Bottom of the lowest band, from local energies, in a tetragonal lattice with space group P4₂/nbc

A particle in the infinite continuum has H = −∇² + V, where

V = C₁ + 1.5 C₂
C₁ = cos 2x cos z − cos 2y cos z
C₂ = sin 2x cos y sin z + cos x sin 2y sin z

The coordinates are the phases bᵢ·r of the cell's reciprocal basis, so ∇² = ∂x² + ∂y² + 0.75∂z², with energies in units of ħ²b₁²/2m. Reciprocal vectors G = (h, j, l) have integer entries, and |G|² = h² + j² + 0.75l². Bound the least energy E₀, which is measured from V's mean.

Bounds and percentage ranges are rounded outwards (lower limits down, upper ones up). Percentages come from the printed numbers.

Term by term V ≥ −(1×2 + 1.5×2) = −5, and subdividing the cell proves V ≥ v = −2.31. To improve on E₀ ≥ −2.31, write H = (∇ + ∇S)†·(∇ + ∇S) + ε, with S real and periodic. Here ε = V + ∇²S − |∇S|² is the local energy of exp(−S). The first term is nonnegative and annihilates exp(−S), so min ε ≤ E₀ ≤ max ε (Barta).

Build S from C₁ and C₂. Each symmetrized wave C below has −∇²C = tC, so its coefficient in ∇Cᵢ·∇Cⱼ is that in CᵢCⱼ times (tᵢ + tⱼ − t)/2.

wave | t | size at most
C₁ | 4.75 | 2
C₂ | 5.75 | 2
C₃ = sin x sin y | 2 | 1
C₄ = cos 2z | 3 | 1
C₅ = cos 2x + cos 2y | 4 | 2
C₆ = sin x sin y cos 2z | 5 | 1
C₇ = cos 2x cos 2z + cos 2y cos 2z | 7 | 2
C₈ = cos 2x cos 2y | 8 | 1
C₉ = sin 2x cos y sin 2z − cos x sin 2y sin 2z | 8 | 2
C₁₀ = sin 3x sin y + sin x sin 3y | 10 | 2
C₁₁ = cos 2x cos 2y cos 2z | 11 | 1
C₁₂ = sin 3x sin y cos 2z + sin x sin 3y cos 2z | 13 | 2
C₁₃ = cos 4x + cos 4y | 16 | 2
C₁₄ = cos 3x sin 2y sin 2z − sin 2x cos 3y sin 2z | 16 | 2
C₁₅ = sin 3x sin 3y | 18 | 1
C₁₆ = cos 4x cos 2z + cos 4y cos 2z | 19 | 2
C₁₇ = cos 4x cos 2y + cos 2x cos 4y | 20 | 2
C₁₈ = sin 4x cos y sin 2z − cos x sin 4y sin 2z | 20 | 2
C₁₉ = sin 3x sin 3y cos 2z | 21 | 1
C₂₀ = cos 4x cos 2y cos 2z + cos 2x cos 4y cos 2z | 23 | 2

C₁² = 1/2 + (1/2) C₄ − C₈ − C₁₁ + (1/4) C₁₃ + (1/4) C₁₆, so |∇C₁|² = 19/8 + (13/8) C₄ − (3/4) C₈ + (3/4) C₁₁ − (13/16) C₁₃ − (19/16) C₁₆
C₁C₂ = −(1/4) C₉ + (1/4) C₁₄ + (1/4) C₁₈, so ∇C₁·∇C₂ = −(5/16) C₉ − (11/16) C₁₄ − (19/16) C₁₈
C₂² = 1/4 + (1/4) C₃ − (1/4) C₄ + (1/8) C₅ − (1/4) C₆ − (1/8) C₇ + (1/4) C₁₀ − (1/4) C₁₂ − (1/8) C₁₃ + (1/4) C₁₅ + (1/8) C₁₆ − (1/8) C₁₇ − (1/4) C₁₉ + (1/8) C₂₀, so |∇C₂|² = 23/16 + (19/16) C₃ − (17/16) C₄ + (15/32) C₅ − (13/16) C₆ − (9/32) C₇ + (3/16) C₁₀ + (3/16) C₁₂ + (9/32) C₁₃ − (13/16) C₁₅ − (15/32) C₁₆ + (17/32) C₁₇ + (19/16) C₁₉ − (23/32) C₂₀

For S = s₁C₁ + s₂C₂, ε has mean −2.375 s₁² − 1.4375 s₂², and its terms include C₁ times 1 − 4.75 s₁ and C₂ times 1.5 − 5.75 s₂.

The coefficients 4/19 and 6/23 would make ∇²S cancel V. Tuned for a term-by-term estimate, S = 0.21 C₁ + 0.26 C₂ gives
ε = −0.2019125 + 0.0025 C₁ + 0.005 C₂ − 0.080275 C₃ + 0.0001625 C₄ − 0.0316875 C₅ + 0.054925 C₆ + 0.0190125 C₇ + 0.033075 C₈ + 0.034125 C₉ − 0.012675 C₁₀ − 0.033075 C₁₁ − 0.012675 C₁₂ + 0.01681875 C₁₃ + 0.075075 C₁₄ + 0.054925 C₁₅ + 0.08405625 C₁₆ − 0.0359125 C₁₇ + 0.129675 C₁₈ − 0.080275 C₁₉ + 0.0485875 C₂₀.
The waves add up to at most 1.3524 in size, so E₀ ≥ −1.555.

Tuned for the true minimum, S = 0.18 C₁ + 0.23 C₂ gives
ε = −0.15299375 + 0.145 C₁ + 0.1775 C₂ − 0.06281875 C₃ + 0.00355625 C₄ − 0.024796875 C₅ + 0.04298125 C₆ + 0.014878125 C₇ + 0.0243 C₈ + 0.025875 C₉ − 0.00991875 C₁₀ − 0.0243 C₁₁ − 0.00991875 C₁₂ + 0.011446875 C₁₃ + 0.056925 C₁₄ + 0.04298125 C₁₅ + 0.063271875 C₁₆ − 0.028103125 C₁₇ + 0.098325 C₁₈ − 0.06281875 C₁₉ + 0.038021875 C₂₀.
At (0, 0, π/2), ε ≈ −0.423, and subdivision proves −0.466 ≤ ε ≤ 0.30 everywhere.

Since min ε is concave in S, it can be maximized numerically, and then proved by subdivision. The listed waves join S in order of their terms' sizes in the last ε above. The shortfall is measured from the upper end of −0.20157 ≤ E₀ ≤ −0.20156, which Ritz's method and a Schur complement give in 522 fully symmetric functions (the ground state is positive, so it has that symmetry).

waves in S | rounded coefficients of C₁, C₂ | E₀ ≥ | relative shortfall | time
C₁ and C₂ | 0.18, 0.23 | −0.466 | 131% | 0.4 s
+ C₁₆, C₁₈ | 0.19, 0.24 | −0.433 | 115% | 3.0 s
+ C₃, C₁₄, C₂₀ | 0.20, 0.25 | −0.350 | 74% | 0.8 s
+ C₅, C₆, C₉, C₁₇, C₁₉ | 0.20, 0.25 | −0.282 | 40% | 0.96 s
+ C₄, C₇, C₈, C₁₀, C₁₁, C₁₂, C₁₃, C₁₅ | 0.20, 0.26 | −0.233 | 16% | 1.2 s
+ 20 more from the previous row's ε | 0.21, 0.26 | −0.2096 | 4.0% | 2.0 s

Add one wave to C₁ and C₂ and optimize again, for six of the 18 others. C₁₆ with a rounded coefficient of 0.0014 gives E₀ ≥ −0.449 (removing 6.4% of the shortfall) and C₂₀ with 0.0019 gives −0.442 (9.1%). C₃, C₁₄, C₁₈ and C₁₉ each remove little or nothing.

Second-order perturbation theory gives −1²×(1/2)/4.75 − 1.5²×(1/4)/5.75 ≈ −0.20309, which is provably too low, by 0.75% to 0.76% of |E₀|.